The monomer–dimer gas on the pyrochlore lattice with two types of bond

The infinite pyrochlore lattice has sites A, B, C and D in each cell (r₁,r₂,r₃). With a bare letter meaning cell 0, the bonds of type 1 are the translates of A–B, A–C, A–D, B–C, B–D and C–D; those of type 2 are the translates of A–B(−1,0,0), A–C(0,−1,0), A–D(0,0,−1), B–C(1,−1,0), B–D(1,0,−1) and C–D(0,1,−1). Dimers cover bonds, no two sharing a site, with activity 2z on type 1 and z on type 2, where z = 1/4. Bound the pressure p = lim (ln Z)/N per site.

Bounds are rounded outwards (lower ones down, upper ones up). Gaps and percentages come from the printed numbers.

By Heilmann–Lieb the matching polynomial's roots are real, with squares x ≤ 4×8 = 32, as a path continues along bonds of total weight at most 8. So p is the mean of g(x) = ½ ln(1 + (1/4)x), whose derivatives alternate in sign. By Godsil, ⟨xᵏ⟩ counts closed walks of length 2k on the tree of self-avoiding paths, each outward step weighted by its activity over z.

From any site, the paths of 1, 2, … steps weigh 9, 66, 432, 2808, 18684, and the closed walks of 2, 4, … steps 9, 9² + 3×2×7 + 3×8 = 147, 9³ + 2×9×66 + 3×2×7² + 3×8² + 432 = 2835, then 59193 and 1296729.
With eight rings of 3 bonds per cell, of total weight 36, the mean first departs from that on the tree of all non-reversing paths at k = 3: 2889 − 6×36/4 = 2835.

For k = 0, 1, …, the moments mₖ = ⟨xᵏ⟩ begin 1, 9, 147, 2835, 59193, 1296729, 29350443, 680302611. The means of (32 − x)xᵏ begin 23, 141, 1869, 31527, 597447, 12144885.

A Gauss, Radau or Lobatto rule replaces the spectrum by a few weighted nodes with the same moments up to order K, fixing none, one or both ends of x's range as nodes. The others are the roots of a polynomial that is orthogonal under the weight which vanishes at those ends. The rule integrates a Hermite interpolant of g, whose remainder has one sign, so rules with a node at 0 give lower bounds and the others upper bounds.
K = 1: Lobatto gives (23/32) g(0) + (9/32) g(32), so p ≥ 0.308.
   Gauss gives g(9), so p ≤ 0.590.
K = 2: Radau gives (22/49) g(0) + (27/49) g(49/3), so p ≥ 0.447.
   Radau gives (529/595) g(141/23) + (66/595) g(32) ≈ 0.413 + 0.122, so p ≤ 0.535.
K = 3: Lobatto gives 0.3863 g(0) + 0.5675 g(623/47) + 0.04618 g(32) ≈ 0 + 0.4148 + 0.0507, so p ≥ 0.465.
   Gauss, from the roots of 11x² − 252x + 651, gives 0.6446 g(2.968) + 0.3554 g(19.94) ≈ 0.179 + 0.318, so p ≤ 0.497.
K = 4: Radau, from the roots of 217x² − 6444x + 36897, gives 0.2927 g(0) + 0.4594 g(7.747) + 0.2479 g(21.95) ≈ 0 + 0.247 + 0.232, so p ≥ 0.479.
   Radau, from the roots of 3851x² − 76932x + 158691, gives 0.5831 g(2.336) + 0.39713 g(17.641) + 0.01975 g(32) ≈ 0.13410 + 0.33524 + 0.02170, so p ≤ 0.492.
K = 5: Lobatto, from the roots of 52897x² − 1406448x + 6815373, gives 0.26277 g(0) + 0.43406 g(6.374) + 0.29426 g(20.21) + 0.0089071 g(32) ≈ 0 + 0.2068 + 0.2649 + 0.0098, so p ≥ 0.4815.
   Gauss, from the roots of 50x³ − 1841x² + 16662x − 21081, gives 0.476679 g(1.50536) + 0.346735 g(12.0268) + 0.176586 g(23.2878) ≈ 0.07613 + 0.24063 + 0.16954, so p ≤ 0.4863.
K = 6: Radau, from the roots of 189729x³ − 8207024x² + 99489933x − 287637312, gives 0.2113 g(0) + 0.372735 g(4.21221) + 0.282968 g(14.9179) + 0.132994 g(24.1264) ≈ 0 + 0.134059 + 0.219840 + 0.129697, so p ≥ 0.4835.
   Radau, from the roots of 7163613x³ − 242092112x² + 1954255257x − 2127263520, gives 0.44323 g(1.2854) + 0.33552 g(10.493) + 0.21739 g(22.016) + 0.0038595 g(32) ≈ 0.0618 + 0.2160 + 0.2035 + 0.0042, so p ≤ 0.4855.

Gaps are relative to the last row's midpoint, p ≈ 0.484, and K = 9 is skipped.
K | p ≥ | p ≤ | gap/p
6 | 0.4835 | 0.4855 | 0.41%
7 | 0.48394 | 0.48475 | 0.17%
8 | 0.48427 | 0.48461 | 0.070%
10 | 0.484383 | 0.484445 | 0.013%
11 | 0.484394 | 0.484421 | 0.0056%
These rules and 11 exact moments took 1 s. The Mayer series begins 9/8 − 147/64 + 945/128 − 59193/2048 ≈ −22.69, with growing terms. At K = 8, knowing only x ≤ 64 gives p ≤ 0.48468, and having no ceiling p ≤ 0.48475, which multiply the gap by 1.2 and 1.4.

The covered share of the sites is ρ = ⟨zx/(1 + zx)⟩. Its derivatives in x alternate too, and the rules without the top node are Padé approximants. These are the first few.
ρ ≤ 9z/(1 + 9z) ≤ 0.6924
ρ ≥ 27z/(3 + 49z) ≥ 0.4426
ρ ≤ (99z + 651z²)/(11 + 252z + 651z²) ≤ 0.5706
ρ ≥ (1953z + 26097z²)/(217 + 6444z + 36897z²) ≥ 0.5126
ρ ≤ (450z + 9219z² + 21081z³)/(50 + 1841z + 16662z² + 21081z³) ≤ 0.5413
K = 11 gives 0.53257 ≤ ρ ≤ 0.53281. The Bethe approximation, which ignores rings, gives p ≈ 0.4867, and that lies 0.47% of p above the upper bound.